Two-electron density-matrix bounds for triplet hydroxynitrene (HON), (8e, 7o)

The model geometry, chosen for the triplet, is Cs, with these bond lengths in Å: N–O 1.30; O–H 0.97. Angle: H–O–N 109°. H is the Coulomb Hamiltonian of 8 electrons in the 7 natural orbitals of a ³A″ CASSCF/def2-TZVP solution, with 4 inner orbitals (4 a′) kept full. This finite model is defined by its integrals in double precision, and its lower bounds say nothing about the continuum.

Orbitals (Cs labels; main atomic weights):
1 (a″): π(N–O); O 2p 85%, N 2p 15%
2 (a′): σ(O–H); O 2p 65%, H 1s 24%
3 (a′): σ(N–O); O 2p 55%, N 2p 39%
4 (a″): π*(N–O); N 2p 84%, O 2p 15%
5 (a′): N 2p
6 (a′): σ*(N–O); N 2p 46%, O 2p 29%
7 (a′): σ*(O–H); H 1s 59%, O 2p 22%, non-valence 11%

The determinant Φ with occupations |2221100⟩ and unpaired spins up lies at −129.8433 hartree. E is H's lowest triplet eigenvalue, in millihartree (mEh) from there, and −E will be called the correlation energy. How closely does each positivity condition bound E, and what does it forbid?

Energy bounds are rounded outwards (lower ones down, upper ones up). The gaps and percentages that follow come from the printed numbers, and are rounded down where marked ≥.

⟨H⟩ is linear in the one- and two-electron density matrices (the moments), so its minimum under conditions that every state obeys is a lower bound, here certified in interval arithmetic. The minimizing moments are called the optimum. With annihilators a, occupations n = a†a and their total N, ⟨B†B⟩ ≥ 0 for any linear combination B of monomials aa (D), a†a† (Q) or a†a (G). For aaa (T1) or a†aa (T2), the three-electron terms cancel in ⟨B†B + BB†⟩ ≥ 0. With S_z = S = 1, the sum rules are ⟨X(N↑ − 5)⟩ = ⟨X(N↓ − 3)⟩ = ⟨XS₊⟩ = 0 for X = 1 or a†a. They fix 10 ↑↑, 15 ↑↓ and 3 ↓↓ electron pairs, and 1, 8 and 6 hole pairs. The 923 distinct moments fill blocks of these sizes.
operators | A′ | A″
D, Q, ΔS_z = 0 | 29 | 20
D, Q, ΔS_z = ±1 | 11 | 10
G, ΔS_z = 0 | 58 | 40
G, ΔS_z = ±1 | 29 | 20
T1, ΔS_z = ±1/2 | 75 | 72
T1, ΔS_z = ±3/2 | 15 | 20
T2, ΔS_z = ±1/2 | 260 | 230
T2, ΔS_z = ±3/2 | 75 | 72

H couples Φ by V = 214 mEh to a function with occupations |2201120⟩ that lies Δ = 2029 above it, so those two alone reach about Δ/2 − √(V² + Δ²/4) = −22. Full CI (298 ³A″ functions) gives a state Ψ with the leading weights |2221100⟩ 0.967, |2201120⟩ 0.0083, |2021102⟩ 0.0068, |1212110⟩ 0.0065, |2111111⟩ 0.0027, |2211110⟩ 0.0016 and occupations 1.991, 1.977, 1.968, 1.008, 1.001, 0.032, 0.022. Ψ proves E ≤ −72.0263 and is numerically exact, so a lower bound's gap to that is its own slack. Among cheaper upper bounds, CISD (93 functions) gives −69.9, CISDT (218 functions) gives −70.73 and CISDTQ (289 functions) gives −72.0154, with excitations counted by orbital occupations.

In the ladder, Pauli caps each spin orbital at one electron. An eigenvalue is the least value of a condition's mean square over B with coefficients of norm 1, and the last column has those below −10⁻⁵ of the next two conditions, at each optimum.
conditions | E ≥ | gap | gap over −E | seconds | eigenvalues
D | −4206 | 4133.9737 | 5740% | 0.4 | Q −3.0, G −12
D+Pauli | −3408 | 3335.9737 | 4632% | 0.4 | Q −0.99, G −4.8
DQ | −409 | 336.9737 | 468% | 0.4 | G −0.85, T1 −0.31
DG | −78.47 | 6.4437 | 8.9% | 0.6 | Q −0.0096, T1 −0.0093
DQG | −76.11 | 4.0837 | 5.7% | 0.6 | T1 −0.0026, T2 −0.0049
DQG+T1 | −73.181 | 1.1547 | 1.6% | 1.4 | T2 −0.00051
DQG+T2 | −72.1706 | 0.1443 | 0.20% | 7.8 | –
DQG+T1+T2 | −72.1700 | 0.1437 | 0.20% | 8.9 | –

D alone lets orbital 2 [σ(O–H)] hold 3.29 electrons, and Pauli closes 19% of the D gap.

The D+Pauli optimum violates Q, for example on orbital 2 [σ(O–H)]. For B = a†₂↑a†₂↓, B†B = (1−n₂↑)(1−n₂↓) = 1 − n₂↑ − n₂↓ + n₂↑n₂↓ has the mean 0.008 in Ψ, but −0.624 in that optimum. In all, Q closes 90% of the D+Pauli gap. Imposing this inequality alone gives E ≥ −3353, or 1.8% of the gain from Q.

The DQ optimum violates G, for example on orbitals 6 [σ*(N–O)] and 7 [σ*(O–H)]. For B = a†₇↑a₆↓, B†B = n₆↓(1−n₇↑) = n₆↓ − n₆↓n₇↑ has the mean 0.013 in Ψ, but −0.087 in that optimum. In all, G closes 99% of the DQ gap. Imposing this inequality alone gives E ≥ −405, or 1.2% of the gain from G. All of G on these 2 orbitals gives E ≥ −404, or 1.5% of that gain.

The DG optimum violates Q, for example on orbitals 2 [σ(O–H)] and 7 [σ*(O–H)]. Take B₁ = a†₇↑a†₇↓ and B₂ = a†₂↑a†₂↓.
rounded mean of | Ψ | DG
B₁†B₁ = (1−n₇↑)(1−n₇↓) = 1 − n₇↑ − n₇↓ + n₇↑n₇↓ | 0.9867 | 0.9847
B₂†B₂ = (1−n₂↑)(1−n₂↓) = 1 − n₂↑ − n₂↓ + n₂↑n₂↓ | 0.0076 | 0.0070
B₁†B₂ = a₇↓a₇↑a†₂↑a†₂↓ = a†₂↑a†₂↓a₇↓a₇↑ | −0.0832 | −0.0887
In the last column the cross term's size exceeds the Cauchy–Schwarz limit √(0.9847×0.0070) = 0.0830. For B = B₁ + 10B₂, ⟨B†B⟩ = 0.9847 + 100×0.0070 − 20×0.0887 = −0.0893, against 0.0827 in Ψ. In all, Q closes 37% of the DG gap. Imposing this 2×2 block alone gives E ≥ −78.41, or 2.5% of the gain from Q. All of Q on these 2 orbitals gives E ≥ −78.41, or 2.5% of that gain.

The DQG optimum violates T1, for example on orbitals 1 [π(N–O)], 2 [σ(O–H)] and 7 [σ*(O–H)]. For B = a₇↑a₂↑a₁↓ (braces are anticommutators), {B†, B} = n₁↓n₂↑n₇↑ + (1−n₁↓)(1−n₂↑)(1−n₇↑) = 1 − n₁↓ − n₂↑ − n₇↑ + n₁↓n₂↑ + n₁↓n₇↑ + n₂↑n₇↑ has the mean 0.0016 in Ψ, but −0.0008 in that optimum. In all, T1 closes 72% of the DQG gap. Imposing this inequality alone gives E ≥ −76.09, or 0.7% of the gain from T1. All of T1 on these 3 orbitals gives E ≥ −76.09, or 0.7% of that gain.

The DQG optimum violates T2, for example on orbitals 1 [π(N–O)], 2 [σ(O–H)], 4 [π*(N–O)] and 7 [σ*(O–H)]. Take B₁ = a†₇↓a₄↓a₂↑ and B₂ = a†₇↓a₇↑a₁↓.
rounded mean of | Ψ | DQG
{B₁†, B₁} = n₂↑n₄↓(1−n₇↓) + (1−n₂↑)(1−n₄↓)n₇↓ = n₇↓ + n₂↑n₄↓ − n₂↑n₇↓ − n₄↓n₇↓ | 0.0153 | 0.0159
{B₂†, B₂} = n₁↓n₇↑(1−n₇↓) + (1−n₁↓)(1−n₇↑)n₇↓ | 0.0022 | 0.0001
{B₁†, B₂} = [(1−n₇↓) + n₇↓]a†₂↑a†₄↓a₇↑a₁↓ = a†₂↑a†₄↓a₇↑a₁↓ | 0.0043 | 0.0039
In the last column the cross term's size exceeds the Cauchy–Schwarz limit √(0.0159×0.0001) = 0.0013. For B = B₁ − 3B₂, ⟨B†B + BB†⟩ = 0.0159 + 9×0.0001 − 6×0.0039 = −0.0066, against 0.0093 in Ψ. In all, T2 closes 96% of the DQG gap. Imposing this 2×2 block alone gains next to nothing. All of T2 on these 4 orbitals gives E ≥ −76.05, or 1.5% of the gain from T2.

T2 closes 88% of the DQG+T1 gap. Its eigenvalue −0.00051 at that optimum belongs to B = 0.33 n₇↑a₂↑ + 0.23 n₇↓a₂↑ + 0.22 a†₂↓a₅↓a₂↑ − 0.21 a†₂↓a₃↓a₂↑ + 0.20 n₇↓a₇↑ + …

The optima's moments, here and above, are uncertified. In this selection, n with no arrow counts both spins, and S is an orbital's spin.
rounded mean of | Ψ | DQG+T1+T2 | DQG+T1 | DQG | DQ
n₁ | 1.991 | 1.991 | 1.990 | 1.988 | 1.647
n₂ | 1.977 | 1.977 | 1.977 | 1.976 | 1.741
n₃ | 1.968 | 1.968 | 1.967 | 1.966 | 1.707
n₄ | 1.008 | 1.009 | 1.009 | 1.009 | 0.956
n₅ | 1.001 | 1.001 | 1.001 | 1.001 | 1.130
n₆ | 0.032 | 0.032 | 0.033 | 0.035 | 0.331
n₇ | 0.022 | 0.022 | 0.023 | 0.025 | 0.488
a†₆↑a†₆↓a₃↓a₃↑ | −0.091 | −0.091 | −0.093 | −0.095 | −0.265
a†₇↑a†₇↓a₂↓a₂↑ | −0.083 | −0.083 | −0.084 | −0.086 | −0.101
a†₆↑a†₆↓a₁↓a₁↑ | −0.015 | −0.015 | −0.017 | −0.023 | −0.017
S₄·S₅ | 0.247 | 0.247 | 0.247 | 0.247 | 0.077
S₃·S₆ | −0.007 | −0.007 | −0.007 | −0.007 | 0.022

So −72.1700 ≤ E ≤ −72.0263. CISD provably holds at least 69.9/76.11 ≥ 91.8% of the correlation energy by DQG, and 69.9/72.1700 ≥ 96.8% by DQG+T1+T2.